Hydrogen in a spherical cavity with a harmonic potential: local-energy bounds

In atomic units, H = −½∇² − 1/r + 0.125r² acts in the 3D continuum region r < 2, with ψ = 0 at r = 2. Bound E, the second level with ℓ = 0, from both sides. Levels are counted within that sector.

Bounds, including intermediate ones, are rounded outwards (lower ones down, upper ones up). Gaps and shortfalls come from the printed numbers.

The term 0.125r² is at least 0. Removing the wall at r = 2 lowers every level, to the Coulomb level n = 2, so E ≥ −1²/(2·2²) = −0.1250. A share 0.32 of the kinetic energy holds −1/r above its level n = 1, −0.5/0.32. The other 0.68 sees the empty cavity, whose second level exceeds 4.934, so E ≥ 0.68·4.934 − 0.5/0.32 ≥ 1.792. The tangent 1/r ≤ (1/8)/r² + 2 turns the empty cavity's Bessel order 1/2 into 0. That function's second positive zero exceeds 5.52, so E ≥ 5.52²/8 − 2 ≥ 1.808.

Put r = 2x and write the radial function as f(x). On 0 < x < 1,
  Hf = [−x f″ − 2f′ − (4 − 4x³)f]/(8x).
The boundary condition is f(1) = 0. Any such f with one simple node and a bounded local energy e = Hf/f is the second eigenfunction of H − e, with eigenvalue 0, so E lies between the extremes of e. The node is put at x = 11/25. For e to stay finite, f needs f′(0) = −2f(0) (the cusp), f″(1) = −2f′(1) and f″(11/25) = −(50/11)f′(11/25).

The simplest choice is f = 563013 − 1126026x − 2553606x² + 6989524x³ − 4988655x⁴ + 1115750x⁵ = (1 − x)(11 − 25x)(51183 + 65142x − 135279x² + 44630x³). Then e = (450585 − 199446x + 6553x² + 65142x³ − 135279x⁴ + 44630x⁵)/(102366 + 130284x − 270558x² + 89260x³), which is least near x = 0.46 and greatest at x = 1, so 3.17 ≤ E ≤ 4.53.

Degree 7 allows:
  f = (1 − x)(11 − 25x)(1210 + 1540x − 1586x² − 3323x³ + 3772x⁴ − 1025x⁵) = 13310 − 26620x − 42636x² + 59043x³ + 121470x⁴ − 230142x⁵ + 131200x⁶ − 25625x⁷,
  f′ = −26620 − 85272x + 177129x² + 485880x³ − 1150710x⁴ + 787200x⁵ − 179375x⁶,
  f″ = −85272 + 354258x + 1457640x² − 4602840x³ + 3936000x⁴ − 1076250x⁵,
  8x·Hf = 362296x − 537972x² − 2612332x³ + 6311900x⁴ − 4760376x⁵ + 1146372x⁶ + 588380x⁷ − 920568x⁸ + 524800x⁹ − 102500x¹⁰,
  e = (8234 + 14721x − 29907x² + 12118x³ − 561x⁴ − 3323x⁵ + 3772x⁶ − 1025x⁷)/(2420 + 3080x − 3172x² − 6646x³ + 7544x⁴ − 2050x⁵).
Expand both polynomials in x^j(1 − x)^(7 − j):
j | numerator | denominator | ratio
0 | 8234 | 2420 | 3.402
1 | 72359 | 20020 | 3.614
2 | 231333 | 66128 | 3.498
3 | 371588 | 108394 | 3.428
4 | 331451 | 95540 | 3.469
5 | 162361 | 46006 | 3.529
6 | 40344 | 11508 | 3.506
7 | 4029 | 1176 | 3.426
The denominators are positive, so f has no other zero and e is a weighted mean of the ratios. Rows 0 and 1, rounded outwards, prove 3.402 ≤ E ≤ 3.615. Subdivision sharpens that to 3.402 ≤ E ≤ 3.516, with e least at x = 0.

Degree 9 does better:
  f = (1 − x)(11 − 25x)(1210 + 1540x − 1740x² − 2307x³ + 1092x⁴ + 2403x⁵ − 2110x⁶ + 500x⁷) = 13310 − 26620x − 44330x² + 75763x³ + 51564x⁴ − 70554x⁵ − 82418x⁶ + 141535x⁷ − 70750x⁸ + 12500x⁹,
  f′ = −26620 − 88660x + 227289x² + 206256x³ − 352770x⁴ − 494508x⁵ + 990745x⁶ − 566000x⁷ + 112500x⁸,
  f″ = −88660 + 454578x + 618768x² − 1411080x³ − 2472540x⁴ + 5944470x⁵ − 3962000x⁶ + 900000x⁷,
  8x·Hf = 372460x − 731836x² − 1281092x³ + 1803884x⁴ + 3566452x⁵ − 7293236x⁶ + 4734116x⁷ − 1124216x⁸ − 379672x⁹ + 566140x¹⁰ − 283000x¹¹ + 50000x¹²,
  e = (8465 + 11071x − 12122x² − 23836x³ + 30597x⁴ − 11447x⁵ + 592x⁶ + 2403x⁷ − 2110x⁸ + 500x⁹)/(2420 + 3080x − 3480x² − 4614x³ + 2184x⁴ + 4806x⁵ − 4220x⁶ + 1000x⁷).
Expand both polynomials in x^j(1 − x)^(9 − j):
j | numerator | denominator | ratio
0 | 8465 | 2420 | 3.4979
1 | 87256 | 24860 | 3.5099
2 | 381186 | 108280 | 3.5204
3 | 912358 | 260546 | 3.5017
4 | 1319585 | 378820 | 3.4834
5 | 1201288 | 345236 | 3.4796
6 | 690820 | 198524 | 3.4798
7 | 244093 | 70086 | 3.4828
8 | 48552 | 13860 | 3.5030
9 | 4113 | 1176 | 3.4974
Rows 5 and 2 prove 3.4796 ≤ E ≤ 3.5204. Subdivision sharpens that to 3.4842 ≤ E ≤ 3.5086, with e least near x = 0.66.

The next level in the sector is Δ ≈ 5.99 higher. Polynomials that share a numerical solution's node, near x = 0.4405, are fitted to flatten e about its energy. Checked exactly, they give:
degree | lower | upper | gap/Δ | seconds
7 | 3.457 | 3.520 | 0.011 | 0.01
9 | 3.4934 | 3.4954 | 3.3e-4 | 0.02
11 | 3.494431 | 3.494455 | 4.0e-6 | 0.03
13 | 3.49444278 | 3.49444298 | 3.3e-8 | 0.05

At E ≈ 3.4944 the eigenfunction's series begins 1 − 2x − 3.33x² + 5.77x³ + 3.70x⁴ − 6.13x⁵, and f/13310 begins 1 − 2x − 3.33x² + 5.69x³ + 3.87x⁴ − 5.30x⁵. The printed f of degree 9 has ⟨r⟩ ≈ 1.028, against 1.027 for the eigenfunction (both uncertified). Its bounds are 0.0041 Δ apart, while its mean energy is only 2.0e-6 Δ below E (from unrounded values). With the node held at 11/25, the fit of degree 13 gives only 3.484 ≤ E ≤ 3.510, a gap of 0.0043 Δ. The comparison bounds fall short of the best upper bound by 0.60 Δ (free atom), 0.28 Δ (shared kinetic energy) and 0.28 Δ (inverse-square tangent).

Local-energy bounds on the lowest level at four values of ℓ:
ℓ | lower | upper
0 | −0.0178 | −0.0177
1 | 1.7499 | 1.7501
2 | 3.5395 | 3.5396
3 | 5.5809 | 5.5810
So E lies above the lowest levels of ℓ = 0 and 1, and below every level of ℓ = 2 and 3.